Order of two Bloch levels at Γ in a centred rectangular lattice with plane group c2mm

A particle in the infinite continuum has H = −∇² + V, with

V = −0.6 C₁ + 0.5 C₂ − 0.3 C₃
C₁ = cos x cos y
C₂ = cos 2x
C₃ = cos 3x cos y

The coordinates are the phases bᵢ·r of the conventional cell's reciprocal basis, so ∇² = ∂x² + 2∂y², with energies in units of ħ²b₁²/2m. Reciprocal vectors G = (h, j) have integer entries with h + j even, and |G|² = h² + 2j².

At Bloch vector k = (0, 0), sector A is odd under (x, y) → (−x, y) and (−x, −y). Sector B is odd under (−x, y) and (x, −y). Bound their lowest levels, E_A and E_B, and Δ = E_B − E_A.

Bounds are rounded outwards (lower ones down, upper ones up). Percentages, and bounds on Δ for this V, come from the printed numbers.

Term by term V ≥ −(0.6×1 + 0.5×1 + 0.3×1) = −1.4, and subdividing the cell proves V ≥ v = −0.52.

Sector A has symmetrized waves of kinetic energy 3, 4, 11, …, of which seven are needed.

function | kinetic energy t | mean square
f₁ = sin x cos y | 3 | 1/4
f₂ = sin 2x | 4 | 1/2
f₃ = sin 3x cos y | 11 | 1/4
f₄ = sin 2x cos 2y | 12 | 1/4
f₅ = sin 4x | 16 | 1/2
f₆ = sin 4x cos 2y | 24 | 1/4
f₇ = sin 5x cos y | 27 | 1/4

C₁f₁ = (1/4) f₂ + (1/4) f₄
C₂f₁ = −(1/2) f₁ + (1/2) f₃
C₃f₁ = −(1/4) f₂ − (1/4) f₄ + (1/4) f₅ + (1/4) f₆
Vf₁ = −0.25 f₁ − 0.075 f₂ + 0.25 f₃ − 0.075 f₄ − 0.075 f₅ − 0.075 f₆
C₁f₂ = (1/2) f₁ + (1/2) f₃
C₂f₂ = (1/2) f₅
C₃f₂ = −(1/2) f₁ + (1/2) f₇
Vf₂ = −0.15 f₁ − 0.3 f₃ + 0.25 f₅ − 0.15 f₇

So f₁ has energy θ = 3 − 0.25 = 2.75, and squared couplings (after normalization) w₂ = 0.075²×2 = 0.01125, w₃ = 0.25² = 0.0625, w₄ = 0.075² = 0.005625, w₅ = 0.075²×2 = 0.01125 and w₆ = 0.075² = 0.005625. Orthogonal to f₁ and f₂, H ≥ t + v ≥ 11 − 0.52 = 10.48. So E = 2.7326 is a lower bound if the Schur complement of H − E on f₁ and f₂ is nonnegative. Each other function lowers that by at most the product of its couplings over t + v − E, which leaves 1/4 × [[a, b], [b, c]], with
a = 0.0174 − 0.0625/7.7474 − 0.005625/8.7474 − 0.01125/12.7474 − 0.005625/20.7474 ≥ 0.00753
c = 2.5348 − 0.09/7.7474 − 0.125/12.7474 − 0.0225/23.7474 ≥ 2.51242
|b| = |−0.15 + 0.075/7.7474 + 0.0375/12.7474| ≤ 0.13738
As a > 0 and ac ≥ b², E_A ≥ 2.7326. From above, f₁ + u f₂ has energy (2.75 − 0.3 u + 8 u²)/(1 + 2 u²), and u = 0.06 gives E_A ≤ 2.7411.

Sector B starts at t = 3, 11, 12, …, of which six are needed.

function | t | mean square
g₁ = sin x sin y | 3 | 1/4
g₂ = sin 3x sin y | 11 | 1/4
g₃ = sin 2x sin 2y | 12 | 1/4
g₄ = sin 4x sin 2y | 24 | 1/4
g₅ = sin 5x sin y | 27 | 1/4
g₆ = sin 6x sin 2y | 44 | 1/4

C₁g₁ = (1/4) g₃
C₂g₁ = −(1/2) g₁ + (1/2) g₂
C₃g₁ = −(1/4) g₃ + (1/4) g₄
Vg₁ = −0.25 g₁ + 0.25 g₂ − 0.075 g₃ − 0.075 g₄
C₁g₂ = (1/4) g₃ + (1/4) g₄
C₂g₂ = (1/2) g₁ + (1/2) g₅
C₃g₂ = (1/4) g₆
Vg₂ = 0.25 g₁ − 0.15 g₃ − 0.15 g₄ + 0.25 g₅ − 0.075 g₆

Here θ = 3 − 0.25 = 2.75, and w₂ = 0.25² = 0.0625, w₃ = 0.075² = 0.005625 and w₄ = 0.075² = 0.005625. Keeping g₁ and g₂, with E = 2.7416 below 12 − 0.52:
a = 0.0084 − 0.005625/8.7384 − 0.005625/20.7384 ≥ 0.00748
c = 8.2584 − 0.0225/8.7384 − 0.0225/20.7384 − 0.0625/23.7384 − 0.005625/40.7384 ≥ 8.25196
|b| = |0.25 − 0.01125/8.7384 − 0.01125/20.7384| ≤ 0.24818
As a > 0 and ac ≥ b², E_B ≥ 2.7416. From above, g₁ + u g₂ has energy (2.75 + 0.5 u + 11 u²)/(1 + u²), and u = −0.03 gives E_B ≤ 2.7425.

So far 0.0005 ≤ Δ ≤ 0.0099, which already puts A lower. Now let P project on a sector's n functions of least kinetic energy, listed above or not. Ritz's upper bound ignores the rest. Schur's lower bound keeps the couplings to them, but lowers V to −0.52 among them. Aronszajn's lowers W = V + 0.52 ≥ 0 to WP(PWP)⁻¹PW, and also bounds the second level, which Temple's inequality needs.

sector | n | Ritz (upper) | Schur | Aronszajn | Temple | (upper − best lower)/splitting | time
A | 1 | 2.750 | 2.725 | 2.727 | 2.627 | 275% | 3 ms
A | 3 | 2.7346 | 2.7332 | 2.7332 | 2.7213 | 17% | 3 ms
A | 7 | 2.733314 | 2.733299 | 2.733299 | 2.733044 | 0.18% | 2 ms
A | 16 | 2.73330004 | 2.73330003 | 2.73330003 | 2.73329998 | 0.00012% | 2 ms
B | 1 | 2.7500 | 2.7410 | 2.7412 | 2.7407 | 105% | 2 ms
B | 3 | 2.74190 | 2.74166 | 2.74166 | 2.74131 | 2.9% | 2 ms
B | 7 | 2.74167102 | 2.74167076 | 2.74167076 | 2.74166978 | 0.0031% | 2 ms
B | 16 | 2.74167077 | 2.74167076 | 2.74167076 | 2.74167076 | 0.00012% | 2 ms

Hence 0.00837072 ≤ Δ ≤ 0.00837074, and A is lower. Among all the levels at this k (uncertified), E_A is band 2 and E_B is band 3.

First-order perturbation theory gives Δ = 0, missing the splitting. Second order gives 2.75 − 0.01125/1 − 0.0625/8 − 0.005625/9 − 0.01125/13 − 0.005625/21 ≈ 2.72918 for A, which is provably too low, by about 49% of |Δ|. For B it gives 2.75 − 0.0625/8 − 0.005625/9 − 0.005625/21 ≈ 2.74129, which is provably too low, by about 4.5% of |Δ|.

By Hellmann–Feynman, ⟨C⟩ is a level's slope in that term's amplitude. The means in the converged states are uncertified, and the last column is proved.

term | mean in f₁ | in state A | in g₁ | in state B | Δ without the term
C₁ | 0 | 0.06 | 0 | 0.004 | [0.0100, 0.0101]
C₂ | −1/2 | −0.52 | −1/2 | −0.53 | [0.0120, 0.0121]
C₃ | 0 | −0.05 | 0 | −0.002 | [0.0330, 0.0331]